Choosing moments to bound the energy of a C₂₂H₁₆ hydrocarbon with four hexagons in the Hubbard model

The molecule is C₂₂H₁₆, with the SMILES c1ccc(-c2cccc3cccc(-c4ccccc4)c23)cc1. Its 22 carbons, numbered in that order, have one π orbital each, and the 25 bonds are 1–2–…–19, 21–22, 1–22, 4–21, 5–20, 9–20, 13–20 and 14–19. The Hamiltonian is H = −t Σ hᵢⱼ + U Σ nᵢ↑nᵢ↓, where hᵢⱼ = Σσ (c†ᵢσ cⱼσ + h.c.) hops along a bond. Here t = 1 and U = 8, so energies are in units of t.

E₀ is the lowest energy of this finite lattice model with 22 π electrons. Which of 11 families of constraints raise a lower bound on it most cheaply?

Bounds are rounded outwards (lower ones down, upper ones up). Unless stated otherwise, gaps and percentages come from the printed numbers.

The Hückel levels are ±2.479, ±2.154, ±2, ±1.650, ±1.477, ±1.188, ±1 (three times), ±0.819 and ±0.474, so 22 free electrons close a shell below a gap of 0.948, at a total of −30.48. With the interaction, the best determinant found, which breaks spin symmetry with |n↑ − n↓| up to 0.94, gives E₀ ≤ −6.121, and a matrix-product state of bond dimension 200 gives E₀ ≤ −8.011. Their difference, 1.890, serves as the correlation energy.

A ground state makes the matrix ⟨A†B⟩ positive semidefinite for A, B in any list of operators, and has ⟨A†(Σnᵢ − 22)⟩ = 0, so the least ⟨H⟩ under these conditions is a lower bound. The first list has 1, cᵢσ, nᵢ, nᵢ↑nᵢ↓, cᵢ↑cᵢ↓, the spins Sᵢ and their adjoints. Averaging over spin rotations, particle–hole conjugation and the eight permutations of the atoms that preserve H leaves 388 unknown moments, and the bound is −30.484, which up to rounding is no better than dropping the interaction. No state has the optimal moments found. They make atom 4 empty, single and double with probabilities p₀ = 0.000, p₁ = 1.000 and p₂ = 0.000, for which Cauchy–Schwarz limits √(⟨h₃₄⟩² + ⟨h₄₅⟩² + ⟨h₄,₂₁⟩²) to √(8p₁)(√p₀ + √p₂) = 0.00, yet they have √(1.228² + 0.767² + 1.228²) = 1.90.

At atom 4 the equations of motion are
  [c₄↑, H] = −c₃↑ − c₅↑ − c₂₁↑ + 8n₄↓c₄↑,
  [n₄↓c₄↑, H] = 8n₄↓c₄↑ − (n₄↓c₃↑ − S⁻₄c₃↓ + c†₃↓c₄↑c₄↓) − (n₄↓c₅↑ − S⁻₄c₅↓ + c†₅↓c₄↑c₄↓) − (n₄↓c₂₁↑ − S⁻₄c₂₁↓ + c†₂₁↓c₄↑c₄↓).
They suggest some of these 11 candidates, each taken together with adjoints, spin-rotated images and i ↔ j:
- Hubbard operators: nᵢ↓cᵢ↑ on the 22 atoms
- hops: Σσ c†ᵢσ cⱼσ on the 25 bonds
- triplet pairs: cᵢ↑cⱼ↑ on the 25 bonds
- spin-dressed electrons: Sᶻᵢcⱼ↑ + S⁻ᵢcⱼ↓ on the 25 bonds
- charge-dressed electrons: nᵢcⱼ↑ on the 25 bonds
- pair-dressed holes: c†ⱼ↓cᵢ↑cᵢ↓ on the 25 bonds
- spin-3/2 operators: S⁺ᵢcⱼ↓ on the 25 bonds
- electron triples: cᵢ↑cᵢ↓cⱼ↑ on the 25 bonds
- distant spin dressings: Sᶻᵢcₖ↑ + S⁻ᵢcₖ↓ on the 34 pairs i, k two bonds apart
- two-site density matrices: ρ ⪰ 0 on the 25 bonds
- four-site density matrices: ρ ⪰ 0 on the 54 connected sets of four

Each round tries every candidate left. The table gives the share of the remaining gap that it closes, and in brackets the moments that it adds. Of those that close at least 2% and a third of the round's largest share, the best per added moment is kept. A row ends when its family is kept, and too large means over 3500 moments. Nothing tried in round 6 reaches 2%, so we stop there. Figures for sets whose bounds aren't printed use unrounded values.

candidate | round 1 | round 2 | round 3 | round 4 | round 5 | round 6
Hubbard operators | 89% (116) | 79% (106)
hops | 63% (350) | 46% (350) | 0% (350) | 0% (350) | 0% (350) | 0% (324)
triplet pairs | 0% (96) | 0% (96) | 0% (96) | 0% (96) | 0% (96) | 0% (96)
spin-dressed electrons | 0% (337) | 37% (327) | 50% (485)
charge-dressed electrons | 80% (337) | 64% (327) | 19% (485) | 2% (793) | 2% (793) | too large
pair-dressed holes | 58% (316) | 25% (316) | 5% (474) | 1% (808) | 1% (808) | too large
spin-3/2 operators | 0% (205) | 17% (195) | 0% (195) | 32% (154)
electron triples | 0% (205) | 15% (195) | 0% (195) | 0% (195) | 0% (195) | 0% (195)
distant spin dressings | 0% (539) | 24% (539) | 16% (755) | 47% (1221) | 22% (1176)
two-site density matrices | 45% (10)
four-site density matrices | too large | too large | too large | too large | too large | too large

round | added | moments | largest block | seconds for the kept set | E₀ ≥ | gap/correlation energy
1 | two-site density matrices | 398 | 11 | 0.5 | −20.442 | 658%
2 | Hubbard operators | 504 | 20 | 0.3 | −10.568 | 135%
3 | spin-dressed electrons | 989 | 40 | 1.1 | −9.283 | 67%
4 | spin-3/2 operators | 1143 | 40 | 1.4 | −8.875 | 46%
5 | distant spin dressings | 2319 | 66 | 7.7 | −8.687 | 36%

The spin-dressed electrons work together with the two-site density matrices: they raise the bound by under 0.001 in round 1, but by 4.620 in round 2. Once the Hubbard operators are in, the gain from charge-dressed electrons falls from 7.942 to 0.486. Leaving one family out of the final set multiplies its gap by 1.00 (two-site density matrices), 10 (Hubbard operators), 3.2 (spin-dressed electrons), 1.00 (spin-3/2 operators) and 1.28 (distant spin dressings).

Here are some uncertified moments of the optima found, beside the symmetry-averaged trial state's. Spin correlations are left out where the energy needn't fix them yet.

moment | round 1 | round 2 | round 5 | trial state
⟨n₁↑n₁↓⟩ | 0.050 | 0.042 | 0.040 | 0.039
⟨n₂↑n₂↓⟩ | 0.050 | 0.042 | 0.041 | 0.039
⟨n₃↑n₃↓⟩ | 0.050 | 0.040 | 0.041 | 0.039
⟨n₄↑n₄↓⟩ | 0.047 | 0.055 | 0.052 | 0.049
⟨n₅↑n₅↓⟩ | 0.043 | 0.053 | 0.053 | 0.048
⟨n₆↑n₆↓⟩ | 0.046 | 0.040 | 0.041 | 0.038
⟨n₇↑n₇↓⟩ | 0.046 | 0.042 | 0.042 | 0.039
⟨h₁₂⟩ | 1.203 | 0.768 | 0.678 | 0.649
⟨h₂₃⟩ | 1.203 | 0.774 | 0.714 | 0.660
⟨h₃₄⟩ | 1.166 | 0.724 | 0.651 | 0.626
⟨h₄₅⟩ | 1.087 | 0.667 | 0.520 | 0.423
⟨h₅₆⟩ | 1.116 | 0.727 | 0.681 | 0.665
⟨h₅,₂₀⟩ | 1.049 | 0.684 | 0.623 | 0.551
⟨h₆₇⟩ | 1.160 | 0.772 | 0.678 | 0.609
⟨S₁·S₂⟩ | – | – | −0.406 | −0.414
⟨S₂·S₃⟩ | – | – | −0.440 | −0.425
⟨S₃·S₄⟩ | – | – | −0.369 | −0.382
⟨S₄·S₅⟩ | – | – | −0.231 | −0.181
⟨S₅·S₆⟩ | – | – | −0.406 | −0.425
⟨S₅·S₂₀⟩ | – | – | −0.323 | −0.301

With the multipliers checked in interval arithmetic, the families kept give −8.687 ≤ E₀ ≤ −8.011. For other values of U, here is the bracket with the first list and Hubbard operators, and the share of it that one more family closes. Families that would need 1800 moments or more in the original model are left out.

U | 1 | 2 | 4 | 16
E₀ ≤ | −25.333 | −20.904 | −14.297 | −4.151
E₀ ≥ | −25.584 | −21.755 | −16.386 | −5.931
hops | 0% | 0% | 0% | 0%
triplet pairs | 0% | 0% | 0% | 0%
spin-dressed electrons | 51% | 54% | 50% | 54%
charge-dressed electrons | 25% | 23% | 21% | 16%
pair-dressed holes | 10% | 9% | 7% | 2%
spin-3/2 operators | 0% | 0% | 0% | 0%
electron triples | 0% | 0% | 0% | 0%
distant spin dressings | 24% | 23% | 19% | 10%
two-site density matrices | 0% | 0% | 0% | 0%